Rydberg blockade on a 9×8 array, at detuning Δ = 0

72 atoms sit on a square grid of spacing 1:
  1  2  3  4  5  6  7  8
  9 10 11 12 13 14 15 16
 17 18 19 20 21 22 23 24
 25 26 27 28 29 30 31 32
 33 34 35 36 37 38 39 40
 41 42 43 44 45 46 47 48
 49 50 51 52 53 54 55 56
 57 58 59 60 61 62 63 64
 65 66 67 68 69 70 71 72
A radius of 1.6 blockades 239 pairs. No such pair may be doubly excited. In units of half the Rabi frequency, H = −Σ σˣᵢ − Δk on the allowed configurations, where k counts excited atoms and Δ = 0. Bound the lowest energy E₀.

Bounds, including those on Hψ/ψ, ⟨k⟩ and the cliques' levels, are rounded outwards (lower ones down, upper ones up). Widths come from the printed bounds.

Keeping the blockade only inside the cliques {1,2,9,10}, {3,4,11,12}, {5,6,13,14}, {7,8,15,16}, {17,18,25,26}, {19,20,27,28}, {21,22,29,30}, {23,24,31,32}, {33,34,41,42}, {35,36,43,44}, {37,38,45,46}, {39,40,47,48}, {49,50}, {51,52,59,60}, {53,54}, {55,56}, {57,58,65,66}, {61,62,69,70}, {63,64,71,72}, {67,68} enlarges the space, which can only lower the energy. Each clique is then a superatom whose drive grows as √size, with lowest level −√4 = −2 and −√2 > −1.415, so E₀ ≥ −16×2 − 4×1.415 = −37.66. Keeping it inside the larger parts {1…24}, {25…48} and {49…72}, with 5933, 5933 and 5933 states, certified diagonalization gives E₀ ≥ −10.894 − 10.894 − 10.894 = −32.682.

Off-diagonal elements are ≤ 0, so E₀ ≥ min Hψ/ψ for any ψ > 0 (Barta). The N(k) configurations with k excitations leave at most F(k) atoms free to be excited. Take ψ = 0.53ᵏ. Then Hψ/ψ (last column) is lowest for an excited set that leaves the most free:
k | N | F | −k/0.53 − 0.53F ≥
0 | 1 | 72 | −38.16
1 | 72 | 68 | −37.93
2 | 2317 | 64 | −37.7
3 | 44,134 | 60 | −37.47
4 | 555,629 | 56 | −37.23
5 | 4,891,194 | 54 | −38.06
6 | 31,077,105 | 50 | −37.83
7 | 145,116,536 | 46 | −37.59
8 | 502,726,650 | 42 | −37.36
9 | 1,296,283,684 | 38 | −37.13
10 | 2,483,955,330 | 36 | −37.95
11 | 3,517,103,074 | 32 | −37.72
12 | 3,644,523,928 | 28 | −37.49
13 | 2,726,236,950 | 24 | −37.25
14 | 1,445,650,404 | 20 | −37.02
15 | 531,013,132 | 18 | −37.85
16 | 131,390,627 | 14 | −37.61
17 | 21,216,304 | 10 | −37.38
18 | 2,147,461 | 6 | −37.15
19 | 124,112 | 2 | −36.91
20 | 3125 | 0 | −37.74
So this ψ gives E₀ ≥ −38.16. From above, ψ = 0.45ᵏ weights the rows by N×0.2025ᵏ, mostly k = 3 (3.7%), k = 4 (9.5%), k = 5 (17.0%), k = 6 (21.9%), k = 7 (20.7%), k = 8 (14.5%), k = 9 (7.6%) and k = 10 (2.9%). The unrounded weights give ⟨k⟩ ≥ 6.3768, so E₀ ≤ −(2/0.45)⟨k⟩ ≤ −28.34.

Now let ψ be any function of k. Barta gives E₀ ≥ −37.53 if every ratio r(k) = ψ(k+1)/ψ(k) has F(k)r(k) ≤ 37.53 − k/r(k−1). Rounding each down:
  r(0) = 37.53/72 → 0.52125
  r(1) = (37.53 − 1/0.52125)/68 → 0.52369
  r(2) = (37.53 − 2/0.52369)/64 → 0.52673
  r(3) = (37.53 − 3/0.52673)/60 → 0.53057
  then 0.53555, 0.5221, 0.52075, 0.52364, 0.52981, 0.54059, 0.52865, 0.52257, 0.52023, 0.52254, 0.53688, 0.53282, 0.53579, 0.58011, 1.08356, 9.9976
and finally 37.53 − 20/9.9976 ≈ 36 ≥ 0. This is a tridiagonal eigenproblem with squared off-diagonals (k+1)F(k) = 72, 136, 192, 240, 280, 324, 350, 368, 378, 380, 396, 384, 364, 336, 300, 288, 238, 180, 114, 40. Rayleigh's upper bound replaces F(k) by its mean (k+1)N(k+1)/N(k), giving 72, 129, 171, 201, 220, 229, 229, 222, 209, 192, 171, 149, 126, 104, 82.6, 63.3, 46.7, 32.8, 20.9, 10.1.

Barta's and Rayleigh's bounds, each optimized separately, with parameters counted after symmetry and widths relative to the 28.36 that driving provably gains:
  ψ(k), from the two tridiagonal eigenvalues (20 parameters, 0.2 s): [−37.53, −28.36], 32%
The larger parts do better from below, and narrow that to [−32.682, −28.36], 15%.

Elsewhere ψ(k) gives [−14.97, −13.44] at Δ = −4, [−62.22, −46.64] at Δ = 2 and [−402.09, −400.50] at Δ = 20. For large Δ the ends approach −20Δ − 40/Δ and −20Δ − 10.1/Δ.